Ground-state bootstrap of two capacitively coupled Josephson junctions

Superconducting islands 1 and 2 and the ground, 0, are joined by the junctions 1–0 and 2–0. A junction of the default area, 1, has capacitance C and Josephson energy 3, in units of e²/2C. A further capacitance C joins 1–2. H = 4nᵀc⁻¹n + V, where c is the capacitance matrix in units of C, nⱼ = −i ∂/∂φⱼ counts Cooper pairs, with no cut-off, and
  V = −3 cos φ₁ − 3 cos φ₂.
Bound the ground energy E₀ on both sides.

Bounds, including derived ones, are rounded outwards (lower ones down, upper ones up). Gaps and growth factors come from the printed numbers, and keep two significant digits.

Here c = [2, −1; −1, 2], so the charging energy is (8n₁² + 8n₁n₂ + 8n₂²)/3. The ground state is invariant under (φ₁, φ₂) → (−φ₁, −φ₂) and (φ₁, φ₂) → (φ₂, φ₁). For an angle θ, write i[H, θ] = 2κm with [θ, m] = i, and V′ = i[m, V]. The stationarity of m sin tθ is the recursion 2κt⟨m cos tθ m⟩ = ⟨V′ sin tθ⟩ − ½κt³⟨cos tθ⟩. For instance, at t = 1:
  θ = φ₁: κ = 8/3, m = n₁ + 0.5n₂, V′ = 3 sin φ₁ + 1.5 sin φ₂
    ⟨m cos θ m⟩ = (18 − 16⟨cos φ₁⟩ − 18⟨cos 2φ₁⟩ − 9⟨cos(φ₁ + φ₂)⟩ + 9⟨cos(φ₁ − φ₂)⟩)/64

For a real periodic F, H is the local energy ε = (H exp F)/exp F plus a positive form in the operators ∂ⱼ − ∂ⱼF. Take
  F = 0.5 cos φ₁ + 0.5 cos φ₂
  ∂₁F = −0.5 sin φ₁
  ∂₂F = −0.5 sin φ₂
  ε = (−2 − 5 cos φ₁ − 5 cos φ₂ + cos 2φ₁ + cos(φ₁ + φ₂) − cos(φ₁ − φ₂) + cos 2φ₂)/3
A sum of squares proves ε ≥ −3.39, so E₀ ≥ −3.39. With more harmonics,
  F = 0.7 cos φ₁ + 0.7 cos φ₂ − 0.03 cos 2φ₁ − 0.02 cos(φ₁ + φ₂) + 0.15 cos(φ₁ − φ₂) − 0.03 cos 2φ₂
  ε = (−10109 − 8290 cos φ₁ − 8290 cos φ₂ + 2500 cos 2φ₁ + 3880 cos(φ₁ + φ₂) − 1972 cos(φ₁ − φ₂) + 2500 cos 2φ₂ − 840 cos 3φ₁ − 840 cos(2φ₁ + φ₂) + 1470 cos(2φ₁ − φ₂) − 840 cos(φ₁ + 2φ₂) + 1470 cos(φ₁ − 2φ₂) − 840 cos 3φ₂ + 36 cos 4φ₁ + 36 cos(3φ₁ + φ₂) − 90 cos(3φ₁ − φ₂) + 48 cos(2φ₁ + 2φ₂) + 189 cos(2φ₁ − 2φ₂) + 36 cos(φ₁ + 3φ₂) − 90 cos(φ₁ − 3φ₂) + 36 cos 4φ₂)/7500
Now ε ≥ −2.75, so E₀ ≥ −2.75.

At level L, an operator O combines products of up to L of V's exponentials, and of up to L − 1 with one nⱼ. Every state has ⟨O†O⟩ ≥ 0, and the ground state is stationary and has ⟨O†[H, O]⟩ ≥ 0 too. The least and greatest ⟨H⟩ that they allow bound E₀, by exactly checked semidefinite duals. The gap is from the lower bound to the best trial energy, relative to the energy gained from V, −E₀ ≈ 2.52.

L | operators | lower, from ⟨O†O⟩ alone | lower | upper | gap | seconds
1 | 7 | −3.02 | −2.87 | none | 0.14 | 0.1
2 | 23 | −2.575 | −2.530 | −1.44 | 0.0053 | 0.2
3 | 51 | −2.529 | −2.51666 | −2.22 | 5.2×10⁻⁵ | 0.5
4 | 91 | −2.5194 | −2.5165309 | −2.34 | 4.4×10⁻⁷ | 2

Trial states give E₀ ≤ −2.436 (a product state) and E₀ ≤ −2.5165298 (all |nⱼ| ≤ 15). The bootstrap's upper bound can't pass about −2.451, the ground energy with n shifted by (0.5, 0.5), whose commutators are the same. With constraints left out at level 3:

restriction | lower | distance from the best trial energy grows by
no exponential multiplies an nⱼ | −2.556 | ×300
only multiples of one term's angle | −2.5229 | ×49
⟨O†[H, O]⟩ ≥ 0 only at level 2, stationarity kept | −2.5206 | ×31
no product of three exponentials | −2.51744 | ×7.0

The constraints bound other means too. The last two columns are uncertified.

mean of | certified at level 3, with ⟨H⟩ ≤ the trial energy | an optimum of ⟨O†O⟩ ≥ 0 at level 1 | product state
cos φ₁ | [0.6578, 0.6605] | 0.68 | 0.64
n₁² | [0.3034, 0.3075] | 0.24 | 0.26
n₁n₂ | [−0.0726, −0.0702] | −0.063 | 0 within 10⁻⁴

O = −sin φ₁ + sin φ₂ has zero mean, ⟨O[H, O]⟩ ≤ 2.059 and ⟨O²⟩ ≥ 0.61, so E₁ − E₀ ≤ 3.376 (diagonalization gives 2.563). Second-order perturbation theory gives −3.375, which is provably too low. The harmonic approximation min V + ½Σω, with min V ≈ −6 and ω ≈ 2.83, 4.90, gives −2.135, which is provably too high.